Bounds on the lowest ²Σu⁺ and ⁴Σu⁺ levels of He₂H₂³⁺ (line, R = 0.8 bohr)

Three electrons move in the continuum around fixed nuclei: H(1), He(1), He(2) and H(2) lie on a line in that order, with spacing R, where R = 0.8. In atomic units Ĥ = h₁ + h₂ + h₃ + 1/r₁₂ + 1/r₁₃ + 1/r₂₃, with h = −∇²/2 − 1/r_H(1) − 2/r_He(1) − 2/r_He(2) − 1/r_H(2). Energies omit the nuclear repulsion, 2·2/0.8 + 4/0.8 + 2·2/1.6 + 1/2.4 ≈ 12.917. The point group is D∞h, of whose rotations about the z axis only multiples of 45° are used to sort the states. In each of the sectors ²Σu⁺ (transforming like z) and ⁴Σu⁺, the levels are E₀ ≤ E₁ ≤ …, with each multiplet counted once. Enclose E₀.

Bounds are rounded outwards (lower ones and ρ down, upper ones up). Percentage gaps come from the printed numbers.

The simplest bound unites the centres. With the hydrogen-like g_A = −∇²/2 − 6/r_A, h = (1/6)g_H(1) + (1/3)g_He(1) + (1/3)g_He(2) + (1/6)g_H(2), so dropping the repulsion and filling each g's shells gives at least −40.5 for doublets (1s² 2s) and −27 for quartets (1s 2s 2p). The states of h below −0.84 are counted by the eigenvalues above 1 of its Birman–Schwinger kernel. Expanding that in 2024 Sturmians, with a bound on the rest, shows that eigenvalue number 31 is at most 0.978, so there are only 30: 6×σg + 4×σu + 4×πu + 2×πg + 2×δg + δu + φu. Gaussian orbitals |i⟩ approximate those, and σu + 2×σg + πg + πu more allow for correlation. Bounds on their residuals prove h ≥ Σ eᵢ|i⟩⟨i| − 0.84(1 − P), where P projects on all 37. These are the main ones used below, with their radius about the centre of charge, their mean inverse distance from each kind of centre (which shows where they sit) and their e:

orbital | √⟨r²⟩ | ⟨1/r_H(1)⟩ | ⟨1/r_He(1)⟩ | e
1σg | 0.703 | 0.90 | 1.93 | −6.628
1σu | 1.05 | 1.10 | 1.46 | −4.606
1πu | 1.33 | 0.67 | 0.92 | −3.082
2σg | 1.64 | 0.93 | 0.88 | −2.939
3σg | 1.8 | 0.67 | 0.70 | −2.236
2σu | 2.2 | 0.64 | 0.78 | −2.085
1πg | 2.0 | 0.61 | 0.63 | −1.976
1δg | 2.2 | 0.47 | 0.54 | −1.717
4σg | 3.3 | 0.42 | 0.44 | −1.447
3σu | 3.0 | 0.51 | 0.46 | −1.267
5σg | 3.6 | 0.38 | 0.38 | −1.197
4σu | 3.9 | 0.35 | 0.39 | −1.132

Without repulsion a configuration has its bare energy, the sum of its e. Bazley's projection restores part of the repulsion: by Cauchy–Schwarz, 1/r₁₂ is at least the operator that is (Q r₁₂ Q)⁻¹ on a set Q of orbital pairs and 0 elsewhere. One use of it is to split Ĥ into pairs, as half the sum of hᵢ + hⱼ + 2/rᵢⱼ. Each term is then above −9.650 (³Σu⁺) as a triplet and −10.806 (¹Σg⁺) as a singlet. That gives (3/4)(−9.650 − 10.806) ≥ −15.342 for doublets, which have on average 3/2 pairs of each kind, and (3/2)(−9.650) ≥ −14.475 for quartets, whose three pairs are all triplets. With the three projected repulsions kept together, a state with an electron outside P is only known to lie above the other two electrons' bound plus that electron's −0.84. That is a ceiling on the bounds, at −11.971 − 0.84 = −12.811 for doublets and −10.422 − 0.84 = −11.262 for quartets. With all pairs in Q, the sectors with the lowest bounds are:

sector | lowest configuration | bare | configurations | E₀ ≥
²Σu⁺ | (1σg)² 1σu | −6.628 − 6.628 − 4.606 = −17.862 | 949 | −14.799
²Σg⁺ | (1σg)² 2σg | −6.628 − 6.628 − 2.939 = −16.195 | 984 | −13.603
²Πu | (1σg)² 1πu | −6.628 − 6.628 − 3.082 = −16.338 | 1438 | −13.584
²Πg | (1σg)² 1πg | −6.628 − 6.628 − 1.976 = −15.232 | 1378 | −12.915
²Δg | (1σg)² 1δg | −6.628 − 6.628 − 1.717 = −14.973 | 1068 | ceiling
⁴Σu⁺ | 1σg 1σu 2σg | −6.628 − 4.606 − 2.939 = −14.173 | 410 | −12.142
⁴Πg | 1σg 1σu 1πu | −6.628 − 4.606 − 3.082 = −14.316 | 656 | −12.122
⁴Σg⁺ | 1σg 1σu 2σu | −6.628 − 4.606 − 2.085 = −13.319 | 387 | −11.530
⁴Πu | 1σg 1σu 1πg | −6.628 − 4.606 − 1.976 = −13.210 | 657 | −11.389
⁴Δu | 1σg 1σu 1δg | −6.628 − 4.606 − 1.717 = −12.951 | 475 | ceiling

The next bare energies in ²Σu⁺ are (1σg)² 2σu at −15.341, (1σg)² 3σu at −14.523 and (1σg)² 4σu at −14.388. The next bare energies in ⁴Σu⁺ are 1σg 1σu 3σg at −13.470, 1σg 1σu 4σg at −12.681 and 1σg 1σu 5σg at −12.431. With Q limited to pairs of the lowest orbitals (46 s in all), the ceiling and the first two levels' bounds are:

orbitals | ²Σu⁺ ceiling | E₀ ≥ | E₁ ≥ | ⁴Σu⁺ ceiling | E₀ ≥ | E₁ ≥
2 | −12.955 | −15.077 | −14.201 | −11.337 | −13.437 | −12.734
4 | −12.945 | −15.067 | −14.191 | −11.337 | −13.437 | −12.734
5 | −12.909 | −15.005 | −14.155 | −11.310 | −12.707 | −12.283
7 | −12.898 | −14.957 | −13.326 | −11.295 | −12.236 | −11.903
13 | −12.894 | −14.946 | −13.322 | −11.294 | −12.232 | −11.902
18 | −12.885 | −14.930 | −13.178 | −11.288 | −12.210 | −11.625
30 | −12.878 | −14.916 | −13.124 | −11.285 | −12.200 | −11.619
32 | −12.867 | −14.874 | −13.097 | −11.274 | −12.173 | −11.597
37 | −12.811 | −14.799 | −13.035 | −11.262 | −12.142 | −11.580

For a normalized ψ of K symmetrized correlated Gaussians, λ = ⟨Ĥ⟩ is an upper bound and r = (Ĥ − λ)ψ is the residual. If λ < ρ ≤ E₁, then (Ĥ − E₀)(Ĥ − ρ) ≥ 0, which gives Temple's E₀ ≥ λ − ‖r‖²/(ρ − λ). Even with half its kinetic energy, h is certified to stay above −9.1. So with T the electrons' kinetic energy and any s > 0, Ĥ + c ≥ (T + s)/2 for c = 27.3 + s/2. Dividing the product by Ĥ + c discounts the residual's short wavelengths, and gives the weighted bound E₀ ≥ λ − μ(ρ + c)/(ρ − λ) for a certified μ ≥ 2⟨r|(T + s)⁻¹|r⟩. Both norms are rounded up far enough to cover the rounding of λ.

²Σu⁺ has ρ = −13.035, s = 5 and c = 29.8:

K | λ | ‖r‖² | μ | Temple's bound | weighted bound | seconds
2 | −14.244 | 16.5 | 0.489 | −27.9 | −21.025 | 0.2
4 | −14.473 | 15.0 | 0.308 | −25.0 | −18.064 | 0.5
8 | −14.578 | 10.6 | 0.149 | −21.45 | −16.197 | 1.1
16 | −14.628 | 6.77 | 0.0570 | −18.88 | −15.228 | 2.8
32 | −14.649 | 3.96 | 0.0190 | −17.11 | −14.847 | 7.7
64 | −14.6563 | 2.55 | 0.00540 | −16.23 | −14.7122 | 29
128 | −14.6582 | 1.26 | 0.00129 | −15.435 | −14.6716 | 110

In the last row ρ − λ = 1.6232, so the weighted bound subtracts 0.00129·16.765/1.6232 ≤ 0.0134.

⁴Σu⁺ has ρ = −11.58, s = 5 and c = 29.8:

K | λ | ‖r‖² | μ | Temple's bound | weighted bound | seconds
2 | −11.696 | 13.3 | 0.371 | −126.4 | −69.969 | 0.2
4 | −11.872 | 13.1 | 0.334 | −56.8 | −32.713 | 0.5
8 | −12.001 | 9.12 | 0.153 | −33.7 | −18.623 | 0.9
16 | −12.068 | 6.50 | 0.0569 | −25.4 | −14.193 | 2.4
32 | −12.090 | 4.17 | 0.0193 | −20.27 | −12.780 | 7.4
64 | −12.097 | 2.23 | 0.00470 | −16.42 | −12.263 | 30
128 | −12.0989 | 1.06 | 0.00102 | −14.15 | −12.1348 | 110

In the last row ρ − λ = 0.5189, so the weighted bound subtracts 0.00102·18.22/0.5189 ≤ 0.0359.

Here are the lower bounds together. In brackets is each one's gap to the best upper bound, relative to the ionization energy (the ion's ground energy, from a separate trial function, less this level's upper bound: −11.892 + 14.658 = 2.766 for ²Σu⁺) and the mean electron repulsion (1.942 for ⁴Σu⁺).

method | ²Σu⁺ | ⁴Σu⁺
united centres | −40.5 (934%) | −27 (767%)
bare | −17.862 (116%) | −14.173 (107%)
pairs | −15.342 (25%) | −14.475 (122%)
Bazley, 37 orbitals | −14.799 (5.1%) | −12.142 (2.2%)
Temple | −15.435 (28%) | −14.15 (106%)
weighted | −14.6716 (0.48%) | −12.1348 (1.8%)
E₀ ∈ | [−14.6716, −14.6582] | [−12.1348, −12.0989]

⁴Σu⁺ − ²Σu⁺ is in [2.5234, 2.5727], and the first row whose bound on ⁴Σu⁺ proves that order is "bare". Adding at least 12.916 for the centres puts ²Σu⁺ above −1.756, at least 3.091 above separated ground-state He + He⁺ + H⁺ + H⁺ (at most −(2 − 5/16)² − 2 ≤ −4.847, by a screened 1s² trial function). Adding at least 12.916 for the centres puts ⁴Σu⁺ above 0.781, at least 5.281 above separated ground-state He⁺ + He⁺ + H + H⁺ (−2 − 2 − 1/2 = −4.5). The lowest doublet is ²Σu⁺, as the same methods give ²Σg⁺ ≥ −13.603, ²Πu ≥ −13.584, ²Πg ≥ −12.915 and at least −12.811 in every other sector. With only ⁴Πg ≥ −12.122 from Bazley's projection, this does not prove ⁴Σu⁺ to be the lowest quartet. The last trial functions have these means, which are not bounds (Σ runs over the electrons or their pairs, and equivalent centres are averaged):

state | kinetic energy | r₁₂ | Σ1/rᵢⱼ | Σ1/r_H(1) | Σ1/r_He(1)
²Σu⁺ | 7.446 | 1.32 | 2.941 | 2.899 | 4.812
⁴Σu⁺ | 7.415 | 1.90 | 1.942 | 2.780 | 3.974